Ground-state bootstrap of a Kerr oscillator and one linear mode

Bosonic modes a and b have, with no cut-off on the number of quanta,
  H = a†²a² + 2a†a + 4b†b + 2(a†b† + ab).
Bound its lowest eigenvalue E₀ on both sides.

Bounds, including derived ones, are rounded outwards (lower ones down, upper ones up). Widths and growth factors come from the printed numbers, and keep two significant digits.

H conserves a†a − b†b. Means are taken in a ground state, averaged over all phase rotations that fix H and complex conjugation, so they are real. The equations of motion are
  [a, H] = 2a†a² + 2a + 2b†
  [b, H] = 2a† + 4b
Stationarity, ⟨[O, H]⟩ = 0, gives
  O = ab: 2⟨a†a²b⟩ + 2⟨a†a⟩ + 6⟨ab⟩ + 2⟨b†b⟩ + 2 = 0
No operator lowers the ground energy, so ⟨O†[H, O]⟩ ≥ 0:
  O = a: −2⟨a†²a²⟩ − 2⟨a†a⟩ − 2⟨ab⟩ ≥ 0
  O = a†: 2⟨a†²a²⟩ + 6⟨a†a⟩ + 2⟨ab⟩ + 2 ≥ 0
  O = b: −2⟨ab⟩ − 4⟨b†b⟩ ≥ 0
  O = b†: 2⟨ab⟩ + 4⟨b†b⟩ + 4 ≥ 0
  O = a†a: −2⟨ab⟩ ≥ 0
  O = a†b: 2⟨a†²b†a²b⟩ − 2⟨a†a²b⟩ + 2⟨a†b†ab⟩ + 2⟨b†ab²⟩ − 4⟨ab⟩ − 2⟨b†b⟩ ≥ 0

For a short certificate, H equals −0.766 + (a†²)(a²) + Σ v†Gv, where the positive pivots of G's Gaussian elimination show that it is a sum of squares:
  v = (b, a†), G = [3.788, 1.447; 1.447, 0.554], pivots ≈ 3.8, 0.0013
    v†Gv = 0.554a†a + 1.447(a†b† + ab) + 3.788b†b + 0.554
  v = (b†, a), G = [0.212, 0.553; 0.553, 1.446], pivots ≈ 0.21, 0.0035
    v†Gv = 1.446a†a + 0.553(a†b† + ab) + 0.212b†b + 0.212
So E₀ ≥ −0.766.

By themselves, squares O†O with O above weight 2 add nothing, since their leading terms can't cancel. They count in the rows that impose both ⟨O†O⟩ ≥ 0 and ⟨O†[H, O]⟩ ≥ 0. The weights are 1 for a and 2 for b. The table has the least and greatest ⟨H⟩ that the constraints allow, for all O up to a weight, from exactly checked semidefinite duals. The width between them is relative to 0.726, the best upper bound's gain over the best coherent state, whose energy is about 0.

constraints | free moments | lower | upper | width | seconds
squares only | 4 | −0.764 | none | — | 0.04
both, weight 2 | 5 | −0.764 | −0.642 | 0.17 | 0.09
both, weight 3 | 9 | −0.72688 | −0.708 | 0.026 | 0.2
both, weight 4 | 14 | −0.72601644 | −0.7260103 | 8.5×10⁻⁶ | 0.3
both, weight 5 | 19 | −0.726015637 | −0.726015636 | 1.4×10⁻⁹ | 0.5

A trial state with 30 oscillator states a mode gives E₀ ≤ −0.726015636. With constraints left out at weight 4, each bound's distance from the opposite end of the best interval, [−0.726015637, −0.726015636], grows by the factor in brackets:

restriction | lower | upper
O above weight 2 only annihilates | −0.764 (×47000) | −0.642 (×16000)
O above weight 2 has at most one creation operator | −0.72622 (×250) | −0.72547 (×100)
no O above weight 2 mixes modes | −0.7284 (×3000) | −0.713 (×2400)
⟨O†[H, O]⟩ ≥ 0 only to weight 3, stationarity kept | −0.72664 (×780) | −0.7234 (×490)
⟨O†O⟩ only to weight 3 | −0.72620 (×230) | −0.7241 (×360)

With ⟨H⟩ at most the trial state's energy, the constraints bound other means, beside uncertified values.

mean of | certified at weight 4 | an optimum with squares only
a†a | [0.13875, 0.13876] | 0.17
b†b | [0.13875, 0.13876] | 0.17
a†²a² | [0.02618, 0.02620] | 0 within 10⁻⁴
a†b† + ab | [−0.79237, −0.79236] | −0.89
a†b†ab | [0.16494, 0.16495] | not fixed

The vacuum gives E₀ ≤ 0. On the Fock states |0, 0⟩, |1, 1⟩, |2, 2⟩, |3, 3⟩,
  H = [0, 2, 0, 0; 2, 6, 4, 0; 0, 4, 14, 6; 0, 0, 6, 24],
and the vector (1, −0.36, 0.11, −0.03) gives E₀ ≤ −0.7244. The ratio ⟨a†²a²⟩/⟨a†a⟩² is in [1.3596, 1.3610], so the quanta are bunched. The covariance of a†a and b†b is positive, in [0.14568, 0.14570].